A two-electron GaAs quantum dot in a magnetic field

Two electrons move in a continuous plane with ħω₀ = 0.5 meV of parabolic confinement and a perpendicular field of 0.2 T. GaAs is modelled by one band with m* = 0.067, dielectric constant 12.4 and |g*| = 0.44, taking 1 hartree = 27211.4 meV and μ_B = 0.057884 meV/T as exact. Is the ground state a singlet or a triplet?

Bounds on ε, on energies and on the fields at which levels change order are rounded outwards (lower ones down, upper ones up). Percentages come from the printed bounds.

In meV, ½ħω_c = 0.057884 × 0.2/0.067 = 0.17279, ħω = √(0.5² + 0.17279²) = 0.52901, and the effective hartree is 27211.4 × 0.067/12.4² = 11.857. So the relative motion is p² + r²/4 + λ/r with λ = √(11.857/0.52901) = 4.7343. If λ/r raises its lowest level of angular momentum m by ε, the energy is 0.52901(2 + m + ε) − 0.17279m, less 0.44 × 0.057884 × 0.2 = 0.005094 for the triplets of odd m. Only m ≥ 0 can win.

In the free state, Bazley gives ε ≥ min(λ/⟨r⟩, 2), and first order ε ≤ λ⟨r⟩/(2m + 1). The tangent 1/r ≥ 3/2a − r²/2a³ leaves an oscillator.
m | ⟨r⟩ | Bazley | a | tangent | first order
0 | √(π/2) | 2.000 | 2.2 | 3.2279 + 1(√0.1108 − 1), so 2.560 | 5.934
1 | (3/2)√(π/2) | 2.000 | 2.5 | 2.8406 + 2(√0.3940 − 1), so 2.095 | 2.967
2 | (15/8)√(π/2) | 2.000 | 2.8 | 2.5362 + 3(√0.5687 − 1), so 1.798 | 2.226

Now let f be that state times n powers of r. Rayleigh–Ritz gives upper bounds, and the inner projection λ/r ≥ λ|g⟩⟨g|r|g⟩⁻¹⟨g|, on the functions g = (free Hamiltonian − energy)f, gives lower ones.
m | at λ = 0 | simple bounds | n = 8
0 | 1.058 | [2.412, 4.198] | [2.75453, 2.75454]
1 | 1.409 | [2.517, 2.979] | [2.70497, 2.70498]
2 | 1.770 | [2.828, 2.949] | [2.83756, 2.83757]
The tangent at a = 3.1 puts m = 3 above 2.965 even with the Zeeman term, and rises by about 0.26 for each further m. So the ground state is the m = 1 triplet, with the m = 0 singlet 0.04955 to 0.04957 meV higher. Of the listed m, the simple bounds would leave m = 0, 1 and 2 open.

The first five m have these energies at other fields, where a higher m may lie lower.
B (T) | ħω | λ | m = 0 | m = 1 | m = 2 | m = 3 | m = 4
0 | √(0.25 + 0²) = 0.5000 | 4.870 | [2.635, 2.636] | [2.754, 2.755] | [3.034, 3.035] | [3.395, 3.396] | [3.798, 3.799]
0.05 | √(0.25 + 0.043197²) = 0.50186 | 4.861 | [2.643, 2.644] | [2.718, 2.719] | [2.958, 2.959] | [3.275, 3.276] | [3.638, 3.639]
0.1 | √(0.25 + 0.08639²) = 0.5074 | 4.834 | [2.666, 2.667] | [2.698, 2.699] | [2.900, 2.901] | [3.177, 3.178] | [3.503, 3.504]
0.3 | √(0.25 + 0.2592²) = 0.5632 | 4.588 | [2.893, 2.894] | [2.765, 2.766] | [2.838, 2.839] | [2.984, 2.985] | [3.191, 3.192]
0.4 | √(0.25 + 0.3456²) = 0.6078 | 4.417 | [3.071, 3.072] | [2.870, 2.871] | [2.890, 2.891] | [2.984, 2.985] | [3.148, 3.149]
0.6 | √(0.25 + 0.51836²) = 0.72021 | 4.057 | [3.512, 3.513] | [3.172, 3.173] | [3.104, 3.105] | [3.115, 3.116] | [3.212, 3.213]

These selected pairs of levels provably change order:
m | n | between (T) | width/upper end | time
0 and 1 | 2 | not resolved | – | –
0 and 1 | 3 | 0.1341 and 0.1418 | 5.4% | 0.23 s
0 and 1 | 4 | 0.13887 and 0.13889 | 0.014% | 0.18 s
1 and 3 | 8 | 0.52792 and 0.52793 | 0.0019% | 0.21 s
1 and 2 | 8 | 0.44131 and 0.44132 | 0.0023% | 0.22 s